Handy–Bessis bounds for a superconducting island with Josephson energy 25 cos 2φ − 30 sin 2φ − 6 cos 3φ

A superconducting island has H = 4n² + V in units of its charging energy e²/2C, with V = 25 cos 2φ − 30 sin 2φ − 6 cos 3φ. The phase φ has period 2π, and n = −i d/dφ counts Cooper pairs, with no cut-off. V has a local minimum of −44.9 at φ ≈ −2.03; a local minimum of −33.3 at φ ≈ 1.18; a local maximum of 38.6 at φ ≈ −0.554; a local maximum of 41.4 at φ ≈ 2.80. Bound the lowest level, E₀.

Bounds, including derived ones, are rounded outwards (lower ones down, upper ones up). Widths come from the printed numbers.

The lowest state has no node, so cₜ = ∫ψ cos tφ dφ and sₜ = ∫ψ sin tφ dφ are the moments of a positive measure. For a test function h, (H − E)h = R with
  R = −4h″ + (25 cos 2φ − 30 sin 2φ − 6 cos 3φ − E)h.
At E = E₀, ∫Rψ dφ = 0. Taking h = cos tφ and sin tφ gives
  −3cₜ₊₃ + 12.5cₜ₊₂ + [4t² − E]cₜ + 12.5cₜ₋₂ − 3cₜ₋₃ − 15sₜ₊₂ + 15sₜ₋₂ = 0
  15cₜ₊₂ − 15cₜ₋₂ − 3sₜ₊₃ + 12.5sₜ₊₂ + [4t² − E]sₜ + 12.5sₜ₋₂ − 3sₜ₋₃ = 0
With c₀ = 1, in terms of E, c₁, s₁, c₂, s₂ and s₃,
  c₃ = (−E + 25c₂ − 30s₂)/6
  s₄ = (−5E − 30c₁ − 17s₁ − 2Es₁ + 125c₂ − 144s₂ + 25s₃)/6
  c₄ = (−25E + 198c₁ − 12Ec₁ − 180s₁ + 589c₂ − 750s₂ − 180s₃)/36
  s₅ = (−180 − 250E + 240c₁ − 60Ec₁ − 1289s₁ − 50Es₁ + 6070c₂ − 7158s₂ − 12Es₂ − 275s₃)/36
  c₅ = (900 + 275E + 10134c₁ − 300Ec₁ − 1440s₁ + 360Es₁ − 6623c₂ − 72Ec₂ + 7170s₂ − 9000s₃)/216

Their Toeplitz matrix must be positive. Where that fails, some h has R > 0, which the integral above forbids at E₀. At E = −34,
  h = 71 + 40 cos φ + 74 sin φ − 20 cos 2φ + 30 sin 2φ + cos 3φ
  h″ = −40 cos φ − 74 sin φ + 80 cos 2φ − 120 sin 2φ − 9 cos 3φ
  R = 1711 + 982.5 cos φ + 1392 sin φ + 655 cos 2φ − 408 sin 2φ + 1254 cos 3φ + 325 sin 3φ + 80 cos 4φ + 453 sin 4φ + 72.5 cos 5φ − 105 sin 5φ − 3 cos 6φ
R is positive, with minimum 14 at φ ≈ −2.01. As h > 0 too, the local energy E + R/h exceeds E, and E₀ > −34 (Barta).
The table has the best bounds found as more moments are used, each with an exactly checked h. Diagonalization guides the search for E. The interval's width is relative to the first excitation energy, E₁ − E₀ ≈ 6.50.

moments up to | matrix size | E₀ | width | seconds
harmonic 4 | 5 | [−43.3, 39.6] | 13 | 0.04
harmonic 6 | 7 | [−31.5, −0.2] | 4.8 | 0.05
harmonic 8 | 9 | [−27.0, −24.8] | 0.34 | 0.07
harmonic 10 | 11 | [−26.00, −25.71] | 0.045 | 0.1
harmonic 12 | 13 | [−25.868, −25.842] | 0.0040 | 0.1
harmonic 14 | 15 | [−25.8560, −25.8542] | 2.8×10⁻⁴ | 0.2
harmonic 16 | 17 | [−25.855156, −25.855074] | 1.3×10⁻⁵ | 0.2
harmonic 20 | 21 | [−25.85511522, −25.85511511] | 1.7×10⁻⁸ | 0.5

Let E* be the lowest level for V = 12.5 cos 2φ − 30 sin 2φ − 6 cos 3φ. With test functions h,
  R = −4h″ + (12.5 cos 2φ − 30 sin 2φ − 6 cos 3φ − E)h
  −3cₜ₊₃ + 6.25cₜ₊₂ + [4t² − E]cₜ + 6.25cₜ₋₂ − 3cₜ₋₃ − 15sₜ₊₂ + 15sₜ₋₂ = 0
  15cₜ₊₂ − 15cₜ₋₂ − 3sₜ₊₃ + 6.25sₜ₊₂ + [4t² − E]sₜ + 6.25sₜ₋₂ − 3sₜ₋₃ = 0
  c₃ = (−2E + 25c₂ − 60s₂)/12
  s₄ = (−10E − 60c₁ − 9s₁ − 4Es₁ + 125c₂ − 288s₂ + 25s₃)/12
  c₄ = (−50E + 492c₁ − 48Ec₁ − 720s₁ + 481c₂ − 1500s₂ − 720s₃)/144
At E = −28,
  h = 50 + 30 cos φ + 50 sin φ − 10 cos 2φ + 20 sin 2φ + cos 3φ
  h″ = −30 cos φ − 50 sin φ + 40 cos 2φ − 80 sin 2φ − 9 cos 3φ
  R = 1034.5 + 433.75 cos φ + 912.5 sin φ + 95 cos 2φ − 470 sin 2φ + 701.5 cos 3φ − 137.5 sin 3φ + 147.5 cos 4φ + 125 sin 4φ + 36.25 cos 5φ − 75 sin 5φ − 3 cos 6φ
R is positive, with minimum 3.0 at φ ≈ −2.16. Also h > 0, so E* > −28.
Moments up to harmonic 20 put E* in [−20.72846754, −20.72846746], and E* − E₀ in [5.12664757, 5.12664776].